The scattering length of the potential e^(−r) − e^(−8r)/2 in the s wave, bounded by its Born series

In the continuum in three dimensions, H = −∇² + g v(r) (ħ = 1, mass ½), with v(r) = e^(−r) − e^(−8r)/2. At zero energy and ℓ = 0 the radial function R approaches 1 − a/r. How tightly do N Born terms confine a at g = −1.15 and g = 40, and what changes with v multiplied by e^(−r)?

Bounds are rounded outwards (lower ones down, upper ones up), as is the limit on the eigenvalues x, but coefficients in formulas go to the nearest. Percentages, except shares of μ, come from the printed numbers.

Expand r R = Σ(−g)ⁿfₙ from the free solution f₀ = r. Later orders are bounded and solve −fₙ₊₁″ = v fₙ with fₙ₊₁(0) = 0. Then a = m₀g − m₁g² + m₂g³ − …, with mₙ = fₙ₊₁(∞).

v f₀ = r e^(−r) − r e^(−8r)/2
f₁ = 1023/512 − (2 + r)e^(−r) + (1/512 + r/128)e^(−8r)
m₀ = 1023/512 ≈ 1.998047
v f₁ = 1023e^(−r)/512 − (2 + r)e^(−2r) − 1023e^(−8r)/1024 + (513/512 + 65r/128)e^(−9r) − (1/1024 + r/256)e^(−16r)
f₂ = 476302909/382205952 − 1023e^(−r)/512 + (3/4 + r/4)e^(−2r) + 1023e^(−8r)/65536 − (5137/373248 + 65r/10368)e^(−9r) + (3/524288 + r/65536)e^(−16r)
m₁ ≈ 1.246194
m₂ ≈ 0.8471694, m₃ ≈ 0.5829338, m₄ ≈ 0.4019460, m₅ ≈ 0.2772552, m₆ ≈ 0.1912590

These are moments of a positive measure μ on the eigenvalues x of the Birman–Schwinger kernel K = √v (−∇²)⁻¹ √v, and a = ∫ g dμ/(1 + gx). Here Tr K = 127/128 ≈ 0.99219 and Tr K² = 1318993/2654208 ≈ 0.49694, which exceeds each x², so 0 < x < 1/1.41. For g > −1.41, Jensen's inequality for dμ shows that (1023g/512)/(1 + 0.623706g) is below a for repulsion and above it for attraction. For x dμ it gives a ≤ 1023g/512 − 1.24619g²/(1 + 0.679805g). For (1 − 1.41x)dμ, whose mean is (m₁ − 1.41m₂)/(m₀ − 1.41m₁) ≈ 0.214540, it gives a ≥ 0.345396g/(1 + 0.214540g) + 1.65265g/(1 + 100g/141). With m₀m₂ − m₁² ≈ 0.13968, m₀m₃ − m₁m₂ ≈ 0.10899 and m₁m₃ − m₂² ≈ 0.0087528, the two-point Gauss rule sharpens the first formula to (1023g/512 + 0.312825g²)/(1 + 0.780272g + 0.0626617g²). Decimals are shown rounded, while these formulas, the Born sums and the bounds use unrounded ones. The tables use such rules for N moments, fixing nodes at the ends of the range as needed (Radau, Lobatto), and gaps are relative to a as found by direct integration.

At g = −1.15 the sector has no bound state, since 1.15 < 1.41:
N | Born sum | lower | upper | gap
1 | −2.298 | −12.5 | −2.2 | 101%
2 | −3.946 | −11.3 | −8.1 | 31%
3 | −5.234 | −10.84 | −9.85 | 9.7%
4 | −6.254 | −10.55 | −10.153 | 3.9%
5 | −7.062 | −10.208 | −10.16457 | 0.43%
6 | −7.704 | −10.1673 | −10.1651063 | 0.022%
7 | −8.212 | −10.165158 | −10.16511601 | 0.00041%
Direct integration (uncertified) gives −10.16511624, so the four-term sum misses by 38% and the Gauss rule by 0.12%.

At g = 40 the series diverges, its radius being below m₀/m₁ ≈ 1.603:
N | Born sum | lower | upper | gap
1 | 79.92 | 2.72 | 80.0 | 1600%
2 | −1914 | 3.08 | 12.03 | 185%
3 | 52300 | 3.69 | 9.20 | 114%
4 | −1440000 | 4.38 | 8.14 | 78%
5 | 3.972×10⁷ | 4.42 | 5.27 | 18%
6 | −1.096×10⁹ | 4.774 | 5.23 | 9.4%
7 | 3.024×10¹⁰ | 4.778 | 4.877 | 2.0%
Direct integration (uncertified) gives 4.843, so the upper bound has 88% of the slack at N = 4.

With v multiplied by e^(−r):
v f₀ = r e^(−2r) − r e^(−9r)/2
f₁ = 725/2916 − (1/4 + r/4)e^(−2r) + (1/729 + r/162)e^(−9r)
m₀ = 725/2916 ≈ 0.2486283
m₁ ≈ 0.03842315, m₂ ≈ 0.006463579, m₃ ≈ 0.001100167
Now Tr K = 79/324 ≈ 0.24383 and Tr K² = 771037/25404192 ≈ 0.030351, so 0 < x < 1/5.7. For g > −5.7, 0.0425664g/(1 + 0.0533742g) + 0.206062g/(1 + 10g/57) ≤ a ≤ 725g/2916 − 0.0384231g²/(1 + 0.168221g). At g = −1.15 that is −0.349018 ≤ a ≤ −0.348925, around the integrated −0.34896111, a gap of 0.027% instead of 9.7%. The Gauss rule (725g/2916 + 0.00948310g²)/(1 + 0.192682g + 0.00378026g²) gives a ≤ −0.34896083. Numerically, the largest x is 1/5.861 instead of 1/1.450, and its share of μ 89% again.